When does the tail 1/r⁶ + 4/r¹² outside a hard core first bind in two dimensions, |m| = 1? Pointwise and averaged bounds

Take H = −∇² − g v(r) (ħ = 1, mass ½) in the continuum in two dimensions, with v(r) = 1/r⁶ + 4/r¹² outside a hard core at r = 1, where the wavefunction vanishes. Bound states with |m| = 1 appear at g = g₁, g₂, …. Write the radial function at zero energy as f/r, and bound g₁ by iterating from f₀ = 1 − 1/r. Compare the start 1 − 1/r⁴, and the case of |m| = 2.

Bounds are rounded outwards (lower ones down, upper ones up), and Temple's parameter ρ is rounded down. Errors and gaps come from the printed numbers.

Let h = Gf be the bounded solution of −h″ + h′/r = v f with h(1) = 0. G has a positive kernel and eigenvalues 1/gⱼ, so g₁ lies between the extremes of f/Gf for any positive f (Collatz–Wielandt). Put fₙ₊₁ = Gfₙ.

v f₀ = 1/r⁶ − 1/r⁷ + 4/r¹² − 4/r¹³
f₁ = 739/40040 − 1/(24r⁴) + 1/(35r⁵) − 1/(30r¹⁰) + 4/(143r¹¹)
f₀/f₁ has an interior minimum just above 19.3 at r ≈ 1.08, and has its maximum 1/(739/40040) = 40040/739 ≈ 54.181 at r = ∞. Then f₂, f₃ and f₄ are found in the same way, but not written out.

G is symmetric, so aᵢ₊ⱼ = ∫₁^∞ v fᵢ fⱼ dr/r depends only on i + j, and each aₖ/aₖ₊₁ is a Rayleigh quotient above g₁.
a₀ = 1/6 − 2/7 + 1/8 + 1/3 − 8/13 + 2/7 = 1/104 ≈ 0.009615385
a₁ ≈ 0.00041914026, a₀/a₁ ≈ 22.94073
a₂ ≈ 0.000018687758, a₁/a₂ ≈ 22.42860
a₃ ≈ 8.3739177×10⁻⁷, a₂/a₃ ≈ 22.31662
a₄ ≈ 3.7568509×10⁻⁸, a₃/a₄ ≈ 22.28973

Temple's inequality needs a number ρ ≤ g₂. Here Tr G = ∫₁^∞ r v (1 − 1/r²) dr/2 = 3/40 = 0.075, so g₁ ≤ a₁/a₂ ≤ 22.43 gives g₂ ≥ 1/(3/40 − 1/22.43) ≥ 32.8. With ρ = 32.8, g₁ ≥ (ρaₖ₊₁ − aₖ)/(ρaₖ₊₂ − aₖ₊₁) if the numerator is positive, and k = 0 gives about 0.00413242/0.000193818. The row for fₙ gives the extremes of fₙ₋₁/fₙ, and then Temple's lower and Rayleigh's upper bound from the unrounded moments up to a₂ₙ, each pair with its relative gap.

iterate | least ratio | greatest | gap/g₁ | Temple | Rayleigh | gap/g₁
f₁ | 19.3 | 54.2 | 157% | 21.32 | 22.43 | 5.0%
f₂ | 21.2 | 24.8 | 16% | 22.232 | 22.2898 | 0.26%
f₃ | 21.95 | 22.77 | 3.7% | 22.2776 | 22.28130 | 0.017%
f₄ | 22.190 | 22.40 | 0.94% | 22.28051 | 22.280751 | 0.0011%

A validated node count gives 22.2807115 < g₁ < 22.2807116, and g₂ ≈ 86.52. Measured from the middle of that interval, the last step divided the least ratio's error by 3.6 and Rayleigh's by 15. Knowing g₂ ≥ 86.5 would raise Temple's bound at f₂ to 22.28038, and cut its error from 0.22% to 0.0015%.

Starting instead from f₀ = 1 − 1/r⁴:
v f₀ = 1/r⁶ − 1/r¹⁰ + 4/r¹² − 4/r¹⁶
f₁ = 5/112 − 1/(24r⁴) + 1/(80r⁸) − 1/(30r¹⁰) + 1/(56r¹⁴)
f₀/f₁ has an interior minimum just above 21.93 at r ≈ 1.3, and has its maximum, from the slopes, 4/(3/20) = 80/3 ≈ 26.667 at r = 1.
v f₁ = 5/(112r⁶) − 1/(24r¹⁰) + 5/(28r¹²) + 1/(80r¹⁴) − 1/(5r¹⁶) + 19/(280r²⁰) − 2/(15r²²) + 1/(14r²⁶)
f₂ = 57913/28828800 − 5/(2688r⁴) + 1/(1920r⁸) − 1/(672r¹⁰) − 1/(13440r¹²) + 1/(1120r¹⁴) − 19/(100800r¹⁸) + 1/(3300r²⁰) − 1/(8736r²⁴)
f₁/f₂ has an interior minimum just above 22.206 at r ≈ 1.5, and has its maximum, from the slopes, (3/20)/(5307/800800) = 40040/1769 ≈ 22.634 at r = 1.
a₀ = 1/6 − 1/5 + 1/3 + 1/14 − 1/2 + 1/5 = 1/14 ≈ 0.07142857
a₁ = 2309/720720 ≈ 0.003203741, a₀/a₁ = 51480/2309 ≈ 22.29537
a₂ ≈ 0.0001437744, a₁/a₂ ≈ 22.28311
So a₁/a₂ gives g₁ ≤ 22.2832, an error of 0.011% instead of 0.67%, and f₁/f₂ lies between 22.206 and 22.64, a gap of 1.9% instead of 16%.

For |m| = 2, the radial function is f/r², −h″ + 3h′/r = v f with h(1) = 0, and aᵢ₊ⱼ = ∫₁^∞ v fᵢ fⱼ dr/r³. From f₀ = 1 − 1/r:
v f₀ = 1/r⁶ − 1/r⁷ + 4/r¹² − 4/r¹³
f₁ = 1481/110880 − 1/(32r⁴) + 1/(45r⁵) − 1/(35r¹⁰) + 4/(165r¹¹)
f₀/f₁ has an interior minimum just above 27.6 at r ≈ 1.1, and has its maximum 1/(1481/110880) = 110880/1481 ≈ 74.868 at r = ∞. Then f₂ is found in the same way, but not written out.
a₀ = 1/8 − 2/9 + 1/10 + 2/7 − 8/15 + 1/4 = 13/2520 ≈ 0.005158730
a₁ ≈ 0.000169088045, a₀/a₁ = 161834400/5304457 ≈ 30.50914
a₂ ≈ 5.60766428×10⁻⁶, a₁/a₂ ≈ 30.15303
a₃ ≈ 1.86500236×10⁻⁷, a₂/a₃ ≈ 30.06787
a₄ ≈ 6.20724341×10⁻⁹, a₃/a₄ ≈ 30.04558
Tr G² = 2783/2257920 ≈ 0.0012326 and g₁ ≤ a₁/a₂ ≤ 30.16 allow ρ = 86.6. Temple's quotient at f₂ is about 0.00001054326/(3.510470×10⁻⁷), so the moments give 30.0337 ≤ g₁ ≤ 30.0456, while f₁/f₂ lies between 29.12 and 33.6. These gaps are 0.040% and 15% of the node count's g₁ ≈ 30.04.